Anderson's cluster bound for the Ising model in a tilted field on the infinite honeycomb lattice

Each site is bonded to its three nearest neighbours. With Pauli matrices, H = Σ J ZᵢZⱼ − Σ h Xᵢ − Σ b Zᵢ. Enclose the ground-state energy per site, e₀, for
  (a) J = −1; h = 3; b = 2
  (b) J = −1; h = 2; b = 1
  (c) J = −1; h = 1; b = 1

Bounds are rounded outwards (lower ones down, upper ones up). Percentages come from the rounded numbers as printed.

(a) The lattice contains an open chain of four sites, with bonds 1–2, 2–3, 3–4. Let K be the same model on this cluster, with J = −3; h = 3 on sites 1, 4 and 6 elsewhere; b = 2 on sites 1, 4 and 4 elsewhere. Its couplings total ΣJ = −9, Σh = 18, Σb = 12, which is what H has for 6 sites, counting half of each bond at a site. The lattice's symmetries reach every site and every bond, so all copies of K add up to a multiple of H. Hence e₀ is at least K's lowest level divided by that number of sites.

No off-diagonal element is positive, so by Perron–Frobenius some ground state is nonnegative and has every symmetry. Up to the site permutation (1 4)(2 3), the amplitudes (with their weights) are ψ₁ on ↑↑↑↑ (1), ψ₂ on ↓↑↑↑ (2), ψ₃ on ↑↓↑↑ (2), ψ₄ on ↓↓↑↑ (2), ψ₅ on ↓↑↓↑ (2), ψ₆ on ↓↑↑↓ (1), ψ₇ on ↑↓↓↑ (1), ψ₈ on ↓↓↓↑ (2), ψ₉ on ↓↓↑↓ (2), ψ₁₀ on ↓↓↓↓ (1). The weight w counts the configurations that share an amplitude. K is symmetric for the squared norm Σ wψ², and ⟨K⟩ = Σ wψ(Kψ)/Σ wψ². On the amplitudes, K acts as
  (Kψ)₁ = −21ψ₁ − 6ψ₂ − 12ψ₃
  (Kψ)₂ = −3ψ₁ − 11ψ₂ − 6ψ₄ − 6ψ₅ − 3ψ₆
  (Kψ)₃ = −6ψ₁ − ψ₃ − 3ψ₄ − 3ψ₅ − 6ψ₇
  (Kψ)₄ = −6ψ₂ − 3ψ₃ − 3ψ₄ − 6ψ₈ − 3ψ₉
  (Kψ)₅ = −6ψ₂ − 3ψ₃ + 9ψ₅ − 6ψ₈ − 3ψ₉
  (Kψ)₆ = −6ψ₂ − ψ₆ − 12ψ₉
  (Kψ)₇ = −12ψ₃ + 7ψ₇ − 6ψ₈
  (Kψ)₈ = −6ψ₄ − 6ψ₅ − 3ψ₇ + 5ψ₈ − 3ψ₁₀
  (Kψ)₉ = −3ψ₄ − 3ψ₅ − 6ψ₆ + 7ψ₉ − 6ψ₁₀
  (Kψ)₁₀ = −6ψ₈ − 12ψ₉ + 3ψ₁₀
For any positive ψ, the lowest level is a weighted average of the entry-by-entry ratios Kψ/ψ, as the overlap of ψ with that nonnegative ground state shows. So the least ratio is a lower bound (Barta). ψ = (98, 30, 29, 14, 9, 10, 12, 6, 5, 4) gives Kψ = (−2586, −792, −758, −360, −237, −250, −300, −156, −118, −84), so e₀ ≥ (−132/5)/6 = −22/5 = −4.4.

For an upper bound, give every site the unnormalized amplitudes (7, 2) on ↑, ↓, with ⟨Z⟩ = 45/53 and ⟨X⟩ = 28/53. With 3/2 bonds per site, e₀ ≤ −(3/2)·(45/53)·(45/53) − 3·(28/53) − 2·(45/53) ≤ −4.3643.

Hence −4.4 ≤ e₀ ≤ −4.3643, a gap of 0.82% of the trial energy's depth below the spectrum's mean (at 0).

(b) The lattice contains a star with three arms, with bonds 1–2, 1–3, 1–4. Let K be the same model on this cluster, with J = −3; h = 6 on site 1 and 2 elsewhere; b = 3 on site 1 and 1 elsewhere. Its couplings total ΣJ = −9, Σh = 12, Σb = 6, which is what H has for 6 sites.

Up to the site permutations (2 3 4) and (2 3), the amplitudes (with their weights) are ψ₁ on ↑↑↑↑ (1), ψ₂ on ↓↑↑↑ (1), ψ₃ on ↑↓↑↑ (3), ψ₄ on ↓↓↑↑ (3), ψ₅ on ↑↓↓↑ (3), ψ₆ on ↓↓↓↑ (3), ψ₇ on ↑↓↓↓ (1), ψ₈ on ↓↓↓↓ (1). Now
  (Kψ)₁ = −15ψ₁ − 6ψ₂ − 6ψ₃
  (Kψ)₂ = −6ψ₁ + 9ψ₂ − 6ψ₄
  (Kψ)₃ = −2ψ₁ − 7ψ₃ − 6ψ₄ − 4ψ₅
  (Kψ)₄ = −2ψ₂ − 6ψ₃ + 5ψ₄ − 4ψ₆
  (Kψ)₅ = −4ψ₃ + ψ₅ − 6ψ₆ − 2ψ₇
  (Kψ)₆ = −4ψ₄ − 6ψ₅ + ψ₆ − 2ψ₈
  (Kψ)₇ = −6ψ₅ + 9ψ₇ − 6ψ₈
  (Kψ)₈ = −6ψ₆ − 6ψ₇ − 3ψ₈
ψ = (80, 20, 21, 8, 6, 4, 2, 3) gives Kψ = (−1446, −348, −379, −142, −106, −70, −36, −45), so e₀ ≥ (−723/40)/6 = −3.0125.

For an upper bound, give every site the unnormalized amplitudes (4, 1) on ↑, ↓, with ⟨Z⟩ = 15/17 and ⟨X⟩ = 8/17. With 3/2 bonds per site, e₀ ≤ −(3/2)·(15/17)·(15/17) − 2·(8/17) − 15/17 = −1729/578 ≤ −2.9913.

Hence −3.0125 ≤ e₀ ≤ −2.9913, a gap of 0.71% of the trial energy's depth below the spectrum's mean (at 0).

(c) The lattice contains an open chain of four sites, with bonds 1–2, 2–3, 3–4. Let K be the same model on this cluster, with J = −3; h = 1 on sites 1, 4 and 2 elsewhere; b = 1 on sites 1, 4 and 2 elsewhere. Its couplings total ΣJ = −9, Σh = 6, Σb = 6, which is what H has for 6 sites.

Up to the site permutation (1 4)(2 3), the amplitudes (with their weights) are ψ₁ on ↑↑↑↑ (1), ψ₂ on ↓↑↑↑ (2), ψ₃ on ↑↓↑↑ (2), ψ₄ on ↓↓↑↑ (2), ψ₅ on ↓↑↓↑ (2), ψ₆ on ↓↑↑↓ (1), ψ₇ on ↑↓↓↑ (1), ψ₈ on ↓↓↓↑ (2), ψ₉ on ↓↓↑↓ (2), ψ₁₀ on ↓↓↓↓ (1). Now
  (Kψ)₁ = −15ψ₁ − 2ψ₂ − 4ψ₃
  (Kψ)₂ = −ψ₁ − 7ψ₂ − 2ψ₄ − 2ψ₅ − ψ₆
  (Kψ)₃ = −2ψ₁ + ψ₃ − ψ₄ − ψ₅ − 2ψ₇
  (Kψ)₄ = −2ψ₂ − ψ₃ − 3ψ₄ − 2ψ₈ − ψ₉
  (Kψ)₅ = −2ψ₂ − ψ₃ + 9ψ₅ − 2ψ₈ − ψ₉
  (Kψ)₆ = −2ψ₂ + ψ₆ − 4ψ₉
  (Kψ)₇ = −4ψ₃ + 5ψ₇ − 2ψ₈
  (Kψ)₈ = −2ψ₄ − 2ψ₅ − ψ₇ + ψ₈ − ψ₁₀
  (Kψ)₉ = −ψ₄ − ψ₅ − 2ψ₆ + 5ψ₉ − 2ψ₁₀
  (Kψ)₁₀ = −2ψ₈ − 4ψ₉ − 3ψ₁₀
ψ = (84, 11, 11, 3, 2, 2, 3, 1, 1, 1) gives Kψ = (−1326, −173, −168, −45, −18, −24, −31, −13, −6, −9), so e₀ ≥ (−221/14)/6 = −221/84 ≥ −2.6310.

For an upper bound, give every site the unnormalized amplitudes (8, 1) on ↑, ↓, with ⟨Z⟩ = 63/65 and ⟨X⟩ = 16/65. With 3/2 bonds per site, e₀ ≤ −(3/2)·(63/65)·(63/65) − 16/65 − 63/65 ≤ −2.6244.

Hence −2.6310 ≤ e₀ ≤ −2.6244, a gap of 0.25% of the trial energy's depth below the spectrum's mean (at 0).